Twelve impenetrable particles of unequal masses

Point particles of masses 3, 4, 3, 4, 4, 6, 4, 4, 6, 3, 4 and 6 keep that order in a hard box of length 1. H = −Σ(1/mᵢ)∂ᵢ², and ψ vanishes at every contact, so this is a billiard in a 12-simplex. Bound its ground energy E, in units of π².

Bounds are rounded outwards (lower ones down, upper ones up). Percentages come from the printed bounds.

Equal masses m are free fermions with E = 650/m, and adding mass lowers E, so 325/3 ≤ E ≤ 650/3.

Let s₀, …, s₁₂ be the gaps. Their product φ is positive, and its local energy Hφ/φ, whose minimum is a lower bound (Barta), is 2/(3s₀s₁) + 1/(2s₁s₂) + 2/(3s₂s₃) + 1/(2s₃s₄) + 1/(2s₄s₅) + 1/(3s₅s₆) + 1/(2s₆s₇) + 1/(2s₇s₈) + 1/(3s₈s₉) + 2/(3s₉s₁₀) + 1/(2s₁₀s₁₁) + 1/(3s₁₁s₁₂). Apply AM–GM with the weights (8, 4, 6, 5, 6, 4, 6, 6, 4, 7, 5, 6)/67. The resulting monomial is least at s = (8, 12, 10, 11, 11, 10, 10, 12, 10, 11, 12, 11, 6)/134, so π²E ≥ 8×67³/(6⁶·8⁸·10⁴⁰·11⁴⁴·12³⁶·16⁴·18⁶·20¹⁰·21⁷·24³⁴·36⁶)^(1/67), or E ≥ 98.24.

Dropping the kinetic energy of every (k + 1)-th particle turns it into a wall that may stand anywhere. A block between walls costs e/length², and by Hölder the blocks together cost at least (Σ∛e)³. Unequal blocks are triangles and tetrahedra, certified by finite elements. Their e and all cube roots are rounded down.

k | frozen particles | blocks' masses and e | cost
1 | 1, 3, 5, 7, 9, 11 | (4) 1/4; (4) 1/4; (6) 1/6; (4) 1/4; (3) 1/3; (6) 1/6 | (0.629 + 0.629 + 0.550 + 0.629 + 0.693 + 0.550)³ ≥ 49.83
1 | 2, 4, 6, 8, 10, 12 | (3) 1/3; (3) 1/3; (4) 1/4; (4) 1/4; (6) 1/6; (4) 1/4 | (0.693 + 0.693 + 0.629 + 0.629 + 0.550 + 0.629)³ ≥ 55.87
2 | 1, 4, 7, 10 | (4, 3) 1.450; (4, 6) 1.031; (4, 6) 1.031; (4, 6) 1.031 | (1.131 + 1.010 + 1.010 + 1.010)³ ≥ 72.04
2 | 2, 5, 8, 11 | (3) 1/3; (3, 4) 1.450; (6, 4) 1.031; (6, 3) 1.214; (6) 1/6 | (0.693 + 1.131 + 1.010 + 1.066 + 0.550)³ ≥ 88.12
2 | 3, 6, 9, 12 | (3, 4) 1.450; (4, 4) 5/4; (4, 4) 5/4; (3, 4) 1.450 | (1.131 + 1.077 + 1.077 + 1.131)³ ≥ 86.11
3 | 1, 5, 9 | (4, 3, 4) 3.835; (6, 4, 4) 3.062; (3, 4, 6) 3.419 | (1.565 + 1.452 + 1.506)³ ≥ 92.52
3 | 2, 6, 10 | (3) 1/3; (3, 4, 4) 3.888; (4, 4, 6) 3.062; (4, 6) 1.031 | (0.693 + 1.572 + 1.452 + 1.010)³ ≥ 105.6
3 | 3, 7, 11 | (3, 4) 1.450; (4, 4, 6) 3.062; (4, 6, 3) 3.506; (6) 1/6 | (1.131 + 1.452 + 1.519 + 0.550)³ ≥ 100.6
3 | 4, 8, 12 | (3, 4, 3) 4.304; (4, 6, 4) 3.132; (6, 3, 4) 3.381 | (1.626 + 1.463 + 1.500)³ ≥ 96.63

Each particle moves in k of its k + 1 rows, so E ≥ 49.83 + 55.87 ≥ 105.7, E ≥ (72.04 + 88.12 + 86.11)/2 ≥ 123.1 and E ≥ (92.52 + 105.6 + 100.6 + 96.63)/3 ≥ 131.7. From above, try Πsᵃ, with a power a for each gap.

gap | adjacent Σ1/m | a | Σ(1/m)/(2a − 1) | mean s
s₀ | 1/3 | 5/4 | 2/9 | 3.5/50.5 = 0.069
s₁ | 1/3 + 1/4 = 7/12 | 3/2 | 7/24 | 4/50.5 = 0.079
s₂ | 1/4 + 1/3 = 7/12 | 3/2 | 7/24 | 4/50.5 = 0.079
s₃ | 1/3 + 1/4 = 7/12 | 3/2 | 7/24 | 4/50.5 = 0.079
s₄ | 1/4 + 1/4 = 1/2 | 3/2 | 1/4 | 4/50.5 = 0.079
s₅ | 1/4 + 1/6 = 5/12 | 3/2 | 5/24 | 4/50.5 = 0.079
s₆ | 1/6 + 1/4 = 5/12 | 3/2 | 5/24 | 4/50.5 = 0.079
s₇ | 1/4 + 1/4 = 1/2 | 3/2 | 1/4 | 4/50.5 = 0.079
s₈ | 1/4 + 1/6 = 5/12 | 3/2 | 5/24 | 4/50.5 = 0.079
s₉ | 1/6 + 1/3 = 1/2 | 3/2 | 1/4 | 4/50.5 = 0.079
s₁₀ | 1/3 + 1/4 = 7/12 | 3/2 | 7/24 | 4/50.5 = 0.079
s₁₁ | 1/4 + 1/6 = 5/12 | 3/2 | 5/24 | 4/50.5 = 0.079
s₁₂ | 1/6 | 1 | 1/6 | 3/50.5 = 0.059

With Σ(2a + 1) = 50.5 and the fourth column's sum, Dirichlet's integral gives π²E ≤ 49.5×48.5×(113/36)/4. A polynomial factor improves on it:

degree | terms | E ≤ | excess over 131.7 | time
0 | 1 | 190.9 | 45% | 9 ms
1 | 13 | 189.2 | 44% | 10 ms
2 | 91 | 175.8 | 33% | 30 ms
3 | 455 | 172.3 | 31% | 0.5 s

So 131.7 ≤ E ≤ 172.3, where the lower bound is that of k = 3. The last trial state has the mean gaps (0.069, 0.084, 0.084, 0.084, 0.080, 0.076, 0.075, 0.079, 0.075, 0.080, 0.083, 0.075, 0.056).